Slowest relaxation of a stirred mixture of 3 species

N particles react by
2A ⇌ A + C, k = 3 forward, 1 back
A + B ⇌ B + C, k = 3 forward, 1 back
A + C ⇌ B + C, k = 3 forward, 1 back
2B ⇌ B + C, k = 1 forward, 1 back
B + C ⇌ 2C, k = 1 forward, 1 back
at rates k·nn′/N, or k·n(n − 1)/N for like reactants. Bound the master equation's least nonzero decay rate Δ, over all compositions, as N → ∞.

All bounds are rounded outwards (lower ones down, upper ones up). The percentage width comes from the printed bounds.

Write dp/dt = −Hp/N. Detailed balance holds at A:B:C = 1:3:3, so H is similar to a sum of positive terms hᵢⱼ, one for each pair of particles. Two particles: H = [[6,0,−1,0,0,0], [0,3,0,0,−1,0], [−6,0,4,0,−1,0], [0,0,0,2,−1,0], [0,−3,−3,−2,4,−2], [0,0,0,0,−1,2]] on AA,AB,AC,BB,BC,CC. So a pair term has norm at most 8.033.

Upper bounds. The fractions obey a′ = −3a² − 3ab − 2ac + 2bc, b′ = 3ac − b² − bc + c², c′ = 3a² + 3ab − ac + b² − bc − c². Near an equilibrium, linear observables are eigenfunctions up to an error of order 1/√N, so each nonzero eigenvalue x of the linearized dynamics is at least Δ. Its matrix is minus the Jacobian. For example, by composition A:B:C,
1:3:3 has [[21,−3,−4], [−9,9,−6], [−12,−6,10]]/7, x(7x² − 40x + 54) = 0, so Δ ≤ (20 − √22)/7 ≤ 2.18709.

Lower bounds. H² sums products of pair terms that coincide (≥ 0), share one particle (T) or are disjoint (R ≥ 0). If T + tR ≥ κH for n particles and some fixed t, averaging over the n-subsets of N particles gives T + tR(n − 3)/(N − 3) ≥ κH(N − 2)/(n − 2). For large N the left side is at most H², so Δ ≥ κ/(n − 2). For n = 3, κ is the least generalized eigenvalue away from the zero mode. On the class of connected states on which H acts:
AAA,AAB,AAC,ABB,ABC,ACC,BBB,BBC,BCC,CCC: H = [[18,0,−2,0,0,0,0,0,0,0], [0,12,0,0,−2,0,0,0,0,0], [−18,0,14,0,−1,−2,0,0,0,0], [0,0,0,8,−1,0,0,−2,0,0], [0,−12,−6,−2,11,−2,0,−2,−2,0], [0,0,−6,0,−1,10,0,0,−2,0], [0,0,0,0,0,0,6,−2,0,0], [0,0,0,−6,−3,0,−6,10,−4,0], [0,0,0,0,−3,−6,0,−4,10,−6], [0,0,0,0,0,0,0,0,−2,6]], T = [[234,0,−44,0,1,4,0,0,0,0], [0,102,6,2,−29,2,0,2,4,0], [−396,6,158,0,−15,−28,0,2,4,0], [0,6,0,48,−10,0,6,−20,8,0], [54,−174,−90,−20,104,−12,6,−16,−18,6], [108,6,−84,0,−6,70,0,8,−22,6], [0,0,0,6,3,0,30,−20,6,0], [0,18,18,−60,−24,24,−60,88,−50,18], [0,36,36,24,−27,−66,18,−50,88,−60], [0,0,0,0,3,6,0,6,−20,30]], κ = 2.031
So Δ ≥ 2.03.

Lower bounds on Δ as n grows. Knabe's version uses only the n-particle gap ε and the pair term's norm, and the other columns are κ/(n − 2):
n | largest matrix | gap ε of H ≥ | Knabe (ε − 8.033)/(n − 2) | t = 0 | t = 1 | t = 100 | seconds
3 | 10 | 4.2 | none | 2.03 | 2.03 | 2.03 | 0.02
4 | 15 | 6.388 | none | 2.04 | 2.06 | 2.1806 | 0.02
5 | 21 | 8.575 | 0.180 | 2.04 | 2.090 | 2.1838 | 0.02
7 | 36 | 12.95 | 0.9834 | 2.06 | 2.117 | 2.1854 | 0.02
10 | 66 | 19.51 | 1.43 | 2.07 | 2.138 | 2.18618 | 0.04
15 | 136 | 30.44 | 1.72 | 2.089 | 2.154 | 2.18655 | 0.08
25 | 351 | 52.31 | 1.92 | 2.105 | 2.167 | 2.18677 | 0.7

So 2.18677 ≤ Δ ≤ 2.18709, a width of 0.015% of the upper bound. A worst state (uncertified) at n = 25, t = 100 has mean composition 14:43:43%, against 14:43:43% for the best equilibrium above.